BC¹⁰⁺ at a bond length of 2.5, lowest δ state: bounding the mean inverse distance from the nucleus of charge 5 from both sides by a moment bootstrap

An electron moves around two fixed nuclei on the z axis: A, of charge 6, at z = −1.25, and B, of charge 5, at z = 1.25. Its distances are a from A and b from B. E is the lowest level with angular momentum 2 about the z axis. In atomic units, without the constant Coulomb energy between A and B,
  H = −∇²/2 + V, with V = −6/a − 5/b.
Take it as known from a trial state that E ≤ −3.92685. The trial state's other means are not bounds, however. The task is to bound the mean inverse distance from the nucleus of charge 5 in the exact state, without a basis set.

The configurations are |a − b| ≤ 2.5 ≤ a + b. Let c = (a² + b² − 6.25)/(2ab), the cosine of the angle between the directions to A and B. The lowest state is unique and has no nodes beyond those that its symmetry forces, so it is χ times a function of a and b, where χ = (x + iy)². As ∇²χ = 0, ∇²(χf) = χΔf, where Δf = ∇²f + 2∇χ·∇f/χ. Then
  |∇a|² = 1, |∇b|² = 1, ∇a·∇b = c, Δa = 6/a, Δb = 6/b.
The quantity to bound is the mean of O = 1/b. In the trial state, which comes from a large variational calculation, this mean is about 0.459 (computed).

Let ψ be the lowest state, ⟨X⟩ the mean of X with weight |ψ|², and g = ∇ ln(ψ/χ). For any function f, ⟨f(H − E)⟩ = 0, which after integrating by parts reads
  ⟨f|g|²/2 + f(V − E) − Δf/4⟩ = 0.
For any vector field Y, integrating by parts gives
  ⟨Y·g + div Y/2⟩ = 0,
where div includes the weight |χ|², so that div(h∇v) = ∇h·∇v + hΔv. Here Y and ∇f must stay bounded near the charges, have no jumps, and grow at most like a power, so that no boundary term is left. The bootstrap keeps a few of these identities, forgets that they come from a wave function, and allows any probability distribution of the configuration and of g that satisfies them. The bound is the most extreme mean of any allowed distribution. An identity that this distribution already satisfies can't improve it alone. One that it violates may not either, if other distributions tie with it. To prove a bound, add the identities with multipliers, so that f and Y become sums. Completing the square in g gives
  ⟨f(V − E) − Δf/4 + div Y/2 − |Y|²/(2f)⟩ ≤ 0, provided that f ≥ 0.
As f ≥ 0, this stays true with E raised to −3.92685. Call the function in these brackets U. Then if O + U ≥ C everywhere, ⟨O⟩ ≥ C, and if O − U ≤ C everywhere, ⟨O⟩ ≤ C. “Proved” means that this was verified rigorously for all configurations by Bernstein subdivision. Proved bounds are rounded outwards. Limits are for ε → 0⁺, and a vanishing probability can still add to a mean that is large there. The distributions are rounded, so they meet even the kept identities only to within about 3% of their terms.

Each round scans a list of 27 simple identities (26 for the upper bound) for single additions, taking each f with its matching Y. It also looks for groups, by adding all the identities up to some degree and, if they gain, dropping the least useful in turn. It sets aside additions that gain too little, are numerically doubtful, or would bring more than 6 new identities or 14 in all. Of the rest it keeps the one with the largest estimate of ln(old gap/new gap)/(n + 1), even if another has a better bound. Here n is the number of identities added, and the gap is to the trial state's mean of O. Any other additions shown are picked afterwards, and only if their bounds are worse and don't nearly tie. The tests on the distributions also come afterwards, and play no part in the choice.

First the lower bound. Start with (1), (2) and (3):
  (1) f = 1: ⟨|g|²⟩/2 − 6⟨1/a⟩ − 5⟨1/b⟩ − E = 0.
  (2) Y = ∇a: ⟨∇a·g⟩ + 3⟨1/a⟩ = 0.
  (3) Y = ∇b: ⟨∇b·g⟩ + 3⟨1/b⟩ = 0.
With f = 0.2 and Y = 0.4∇a, ⟨O⟩ ≥ 0.385 is proved.
The allowed distribution with the smallest ⟨O⟩ is about this one (computed), which no wave function has:
  probability 0.79 at a = 2, b = 4.5 (on the axis, on the side of A), with g = −2∇a
  probability 0.21 at a = 1.5, b = 1 (between A and B, on the side of B), with g = −2∇a
  probability 0.13ε at a = ε, b = 2.5 + ε (at A), with g = −2∇a

Round 1. Some of the candidate identities, tested on this distribution with E = −3.92685:
  (4) f = b: ⟨b|g|²⟩/2 − 3⟨1/b⟩/2 − 5 − 6⟨b/a⟩ − E⟨b⟩ = 0.
    Here the left side is 7.5 − 0.6 − 5.0 − 13.5 + 14.8 ≈ 3.2.
  (5) Y = b∇a: ⟨b∇a·g⟩ + 3⟨b/a⟩ + ⟨c⟩/2 = 0.
    Here the left side is −7.53 + 6.73 + 0.29 ≈ −0.51.
  (6) Y = a∇a: ⟨a∇a·g⟩ + 7/2 = 0.
    Here the left side is −3.79 + 3.50 ≈ −0.29.
  (7) f = b²: ⟨b²|g|²⟩/2 − 7/2 − 6⟨b²/a⟩ − 5⟨b⟩ − E⟨b²⟩ = 0.
    Here the left side is 32.4 − 3.5 − 53.7 − 18.8 + 63.6 ≈ 20.0.
  (8) Y = b²∇a: ⟨b²∇a·g⟩ + 3⟨b²/a⟩ + ⟨bc⟩ = 0.
    Here the left side is −32.4 + 26.9 + 3.3 ≈ −2.2.
  (9) Y = b²∇b: ⟨b²∇b·g⟩ + 4⟨b⟩ = 0.
    Here the left side is −31.6 + 15.1 ≈ −16.5.
  (10) Y = b∇b: ⟨b∇b·g⟩ + 7/2 = 0.
    Here the left side is −6.69 + 3.50 ≈ −3.19.
Adding identities to those kept so far would give (computed):
  (4), (5) and (6): ⟨O⟩ ≥ 0.429
  (7), (8) and (9): ⟨O⟩ ≥ 0.390
  (4), (5) and (10): ⟨O⟩ ≥ 0.389
Keep (4), (5) and (6). Leaving one of them out would give, for example (computed):
  (4) and (6) alone: no gain (meaning under about 1% of what is left to gain)
  (4) and (5) alone: no gain
With f = 0.2195 + 0.204b and Y = (−0.037 − 0.05a + 0.6b)∇a + 0.42∇b, ⟨O⟩ ≥ 0.428 is proved.
The allowed distribution with the smallest ⟨O⟩ is about this one (computed), which no wave function has:
  probability 0.627 at a = 2.08, b = 2.07 (on the side of B), with g = −1.72∇a − 0.654∇b
  probability 0.29 at a = 1.35, b = 3.55 (on the side of A), with g = −2.15∇a − 0.45∇b
  probability 0.054 at a = 0.45, b = 2.05 (between A and B, on the side of A), with g = −1.84∇a − 0.659∇b
  probability 0.029 at a = 0.95, b = 1.55 (between A and B, on the side of A), with g = −1.58∇a − 0.784∇b

Round 2. Some of the candidate identities, tested on this distribution with E = −3.92685:
  (10) as above.
    Here the left side is −3.65 + 3.50 ≈ −0.15.
  (7) as above.
    Here the left side is 17.4 − 3.5 − 27.5 − 12.4 + 26.1 ≈ 0.1.
  (8) as above.
    Here the left side is −14.7 + 13.7 + 1.1 ≈ 0.1.
  (9) as above.
    Here the left side is −11.0 + 9.9 ≈ −1.1.
  (11) f = ab: ⟨ab|g|²⟩/2 − 3⟨a/b⟩/2 − 3⟨b/a⟩/2 − 5⟨a⟩ − 6⟨b⟩ − ⟨c⟩/2 − E⟨ab⟩ = 0.
    Here the left side is 10.0 − 1.2 − 2.5 − 8.7 − 14.9 − 0.2 + 16.4 ≈ −1.1.
  (12) f = a²: ⟨a²|g|²⟩/2 − 7/2 − 5⟨a²/b⟩ − 6⟨a⟩ − E⟨a²⟩ = 0.
    Here the left side is 7.2 − 3.5 − 7.4 − 10.5 + 12.9 ≈ −1.3.
  (13) Y = ab∇a: ⟨ab∇a·g⟩ + 7⟨b⟩/2 + ⟨ac⟩/2 = 0.
    Here the left side is −8.74 + 8.69 + 0.32 ≈ 0.27.
  (14) f = a: ⟨a|g|²⟩/2 − 3⟨1/a⟩/2 − 6 − 5⟨a/b⟩ − E⟨a⟩ = 0.
    Here the left side is 3.90 − 1.00 − 6.00 − 3.85 + 6.86 ≈ −0.09.
  (15) Y = a∇b: ⟨a∇b·g⟩ + 3⟨a/b⟩ + ⟨c⟩/2 = 0.
    Here the left side is −2.31 + 2.31 + 0.17 ≈ 0.17.
Adding identities to those kept so far would give (computed):
  (10): ⟨O⟩ ≥ 0.430
  (7), (8), (9), (11), (12) and (13): ⟨O⟩ ≥ 0.445
  (14) and (15): ⟨O⟩ ≥ 0.434
  (15): ⟨O⟩ ≥ 0.432
Keep (7), (8), (9), (11), (12) and (13). Leaving one of them out would give, for example (computed):
  (7), (8), (9), (11) and (12) alone: ⟨O⟩ ≥ 0.434
With f = 0.7495 + 0.244b + 0.0004a² − 0.0757ab + 0.0775b² and Y = (0.498 − 0.015a + 0.81b − 0.2ab + 0.172b²)∇a + (0.974 + 0.022b²)∇b, ⟨O⟩ ≥ 0.4442 is proved.
The allowed distribution with the smallest ⟨O⟩ is about this one (computed), which no wave function has:
  probability 0.413 at a = 1.09, b = 2.36 (on the side of A), with g = −1.82∇a − 0.702∇b
  probability 0.28 at a = 2.6, b = 2.9 (on the side of A), with g = −1.78∇a − 0.752∇b
  probability 0.21 at a = 2.27, b = 1.49 (on the side of B), with g = −1.33∇a − 0.992∇b
  probability 0.073 at a = 1.3, b = 3.8 (on the axis, on the side of A), with g = −2.09∇a − 0.53∇b
  probability 0.021 at a = 1.26, b = 2.44 (on the side of A), with g = −1.82∇a − 0.702∇b
  probability 0.003 at a = 3, b = 0.5 (on the axis, on the side of B), with g = −0.77∇a − 1.25∇b
  probability 0.0057ε² at a = 1/ε + 2.5, b = 1/ε (far away, on the axis, on the side of B), with g = 12.7∇a − 10∇b

Round 3. Some of the candidate identities, tested on this distribution with E = −3.92685:
  (15) as above.
    Here the left side is −2.58 + 2.45 + 0.16 ≈ 0.03.
  (10) as above.
    Here the left side is −3.49 + 3.50 ≈ 0.01.
  (14) as above.
    Here the left side is 4.01 − 0.98 − 6.00 − 4.08 + 7.01 ≈ −0.04.
  (16) Y = a²∇a: ⟨a²∇a·g⟩ + 4⟨a⟩ = 0.
    Here the left side is −7.18 + 7.14 ≈ −0.04.
Adding identities to those kept so far would give (computed):
  (15): ⟨O⟩ ≥ 0.4467
  (10) and (15): ⟨O⟩ ≥ 0.4486
  (10): ⟨O⟩ ≥ 0.4463
  (14) and (15): ⟨O⟩ ≥ 0.4484
  (16): no gain
Keep (10) and (15). With f = 0.6231 + 0.311b + 0.009a² − 0.072ab + 0.0654b² and Y = (0.701 − 0.055a + 0.73b − 0.17ab + 0.163b²)∇a + (0.549 + 0.13a + 0.15b + 0.001b²)∇b, ⟨O⟩ ≥ 0.4482 is proved.

Now the upper bound. Start with (1), (2) and (3).
With f = 0.16 and Y = 0.32∇a + 0.6∇b, ⟨O⟩ ≤ 2.02 is proved.

Round 1. Some of the candidate identities:
  (17) Y = a²∇b: ⟨a²∇b·g⟩ + 3⟨a²/b⟩ + ⟨ac⟩ = 0.
Adding identities to those kept so far would give (computed):
  (6), (14) and (15): ⟨O⟩ ≤ 0.84
  (12), (16) and (17): ⟨O⟩ ≤ 0.86
  (4), (5) and (10): ⟨O⟩ ≤ 0.89
  (10), (14) and (15): ⟨O⟩ ≤ 0.63
Keep (10), (14) and (15). Leaving one of them out would give, for example (computed):
  (10) and (14) alone: ⟨O⟩ ≤ 1.21
  (14) and (15) alone: ⟨O⟩ ≤ 0.85
With f = 0.04 + 0.15a and Y = 0.34∇a + (−0.06 + 0.44a − 0.05b)∇b, ⟨O⟩ ≤ 0.639 is proved.
The allowed distribution with the largest ⟨O⟩ is about this one (computed), which no wave function has:
  probability 0.58 at a = 1.38, b = 2.62 (on the side of A), with g = −1.38∇a − 1.69∇b
  probability 0.32 at a = 3.06, b = 0.88 (on the side of B), with g = −0.68∇a − 2.49∇b
  probability 0.1 at a = 0.475, b = 2.025 (between A and B, on the side of A), with g = −3.06∇a − 0.43∇b

Round 2. Some of the candidate identities, tested on this distribution with E = −3.92685:
  (5) as above.
    Here the left side is −4.22 + 4.86 + 0.17 ≈ 0.81.
  (6) as above.
    Here the left side is −4.13 + 3.50 ≈ −0.63.
Adding identities to those kept so far would give (computed):
  (5): ⟨O⟩ ≤ 0.572
  (6): ⟨O⟩ ≤ 0.596
Keep (5). With f = 0.307 + 0.157a and Y = (0.23 + 0.3b)∇a + (0.65 + 0.4a − 0.261b)∇b, ⟨O⟩ ≤ 0.575 is proved.
The allowed distribution with the largest ⟨O⟩ is about this one (computed), which no wave function has:
  probability 0.653 at a = 1.28, b = 2.42 (on the side of A), with g = −1.88∇a − 1.04∇b
  probability 0.19 at a = 2.2, b = 0.97 (on the side of B), with g = −0.799∇a − 1.96∇b
  probability 0.14 at a = 3.83, b = 1.33 (on the axis, on the side of B), with g = −0.692∇a − 2.02∇b
  probability 0.017 at a = 5.5, b = 8 (on the axis, on the side of A), with g = −2.25∇a − 0.65∇b

Round 3. Some of the candidate identities, tested on this distribution with E = −3.92685:
  (6) as above.
    Here the left side is −3.72 + 3.50 ≈ −0.22.
  (12) as above.
    Here the left side is 14.5 − 3.5 − 15.0 − 11.3 + 17.9 ≈ 2.6.
  (11) as above.
    Here the left side is 12.1 − 1.8 − 2.1 − 9.4 − 12.5 − 0.1 + 15.3 ≈ 1.5.
  (13) as above.
    Here the left side is −8.57 + 7.30 + 0.38 ≈ −0.89.
  (18) Y = ab∇b: ⟨ab∇b·g⟩ + 7⟨a⟩/2 + ⟨bc⟩/2 = 0.
    Here the left side is −7.73 + 6.59 + 0.31 ≈ −0.83.
  (17) as above.
    Here the left side is −10.3 + 9.0 + 0.8 ≈ −0.5.
  (4) as above.
    Here the left side is 5.91 − 0.86 − 5.00 − 8.35 + 8.19 ≈ −0.11.
Adding identities to those kept so far would give (computed):
  (6): ⟨O⟩ ≤ 0.569
  (11), (13) and (18): ⟨O⟩ ≤ 0.568
  (6), (12) and (17): ⟨O⟩ ≤ 0.539
  (4): no gain
Keep (6), (12) and (17). Leaving one of them out would give, for example (computed):
  (6) and (12) alone: ⟨O⟩ ≤ 0.553
  (12) and (17) alone: ⟨O⟩ ≤ 0.542
With f = 1.103 − 0.145a + 0.08a² and Y = (1.39 − 0.2a + 0.3b)∇a + (1.14 + 0.13a − 0.31b + 0.17a²)∇b, ⟨O⟩ ≤ 0.541 is proved.
The allowed distribution with the largest ⟨O⟩ is about this one (computed), which no wave function has:
  probability 0.538 at a = 1.29, b = 2.43 (on the side of A), with g = −1.77∇a − 0.798∇b
  probability 0.4 at a = 2.6, b = 1.31 (on the side of B), with g = −0.997∇a − 1.75∇b
  probability 0.056 at a = 3.2, b = 5.7 (on the axis, on the side of A), with g = −1.69∇a − 1.05∇b
  probability 0.006 at a = 0.2, b = 2.3 (between A and B, on the side of A), with g = −1.89∇a − 0.43∇b

Round 4. Some of the candidate identities, tested on this distribution with E = −3.92685:
  (19) f = a³: ⟨a³|g|²⟩/2 − 6⟨a⟩ − 5⟨a³/b⟩ − 6⟨a²⟩ − E⟨a³⟩ = 0.
    Here the left side is 27.7 − 11.5 − 30.8 − 25.0 + 39.3 ≈ −0.3.
  (20) Y = a³∇a: ⟨a³∇a·g⟩ + 9⟨a²⟩/2 = 0.
    Here the left side is −18.3 + 18.8 ≈ 0.5.
  (21) Y = a³∇b: ⟨a³∇b·g⟩ + 3⟨a³/b⟩ + 3⟨a²c⟩/2 = 0.
    Here the left side is −21.0 + 18.5 + 2.5 ≈ 0.0.
  (4) as above.
    Here the left side is 5.43 − 0.81 − 5.00 − 8.30 + 8.50 ≈ −0.18.
  (13) as above.
    Here the left side is −8.21 + 7.58 + 0.33 ≈ −0.30.
  (11) as above.
    Here the left side is 11.1 − 1.7 − 2.1 − 9.6 − 13.0 − 0.1 + 16.0 ≈ 0.6.
  (18) as above.
    Here the left side is −7.60 + 6.70 + 0.38 ≈ −0.52.
  (7) as above.
    Here the left side is 15.6 − 3.5 − 20.7 − 10.8 + 22.4 ≈ 3.0.
  (8) as above.
    Here the left side is −12.3 + 10.4 + 0.8 ≈ −1.1.
  (9) as above.
    Here the left side is −10.1 + 8.7 ≈ −1.4.
Adding identities to those kept so far would give (computed):
  (19), (20) and (21): ⟨O⟩ ≤ 0.533
  (4): ⟨O⟩ ≤ 0.535
  (13): ⟨O⟩ ≤ 0.529
  (11), (13) and (18): ⟨O⟩ ≤ 0.500
  (7), (8) and (9): ⟨O⟩ ≤ 0.512
Keep (11), (13) and (18). Leaving one of them out would give, for example (computed):
  (11) and (13) alone: ⟨O⟩ ≤ 0.527
  (11) and (18) alone: ⟨O⟩ ≤ 0.506
With f = 1.1588 + 0.143a + 0.063a² − 0.055ab and Y = (2.4 − 0.4a − 0.02b + 0.15ab)∇a + (0.22 + 1.04a + 0.056b + 0.13a² − 0.3ab)∇b, ⟨O⟩ ≤ 0.502 is proved.

Together, 0.4482 ≤ ⟨O⟩ ≤ 0.502.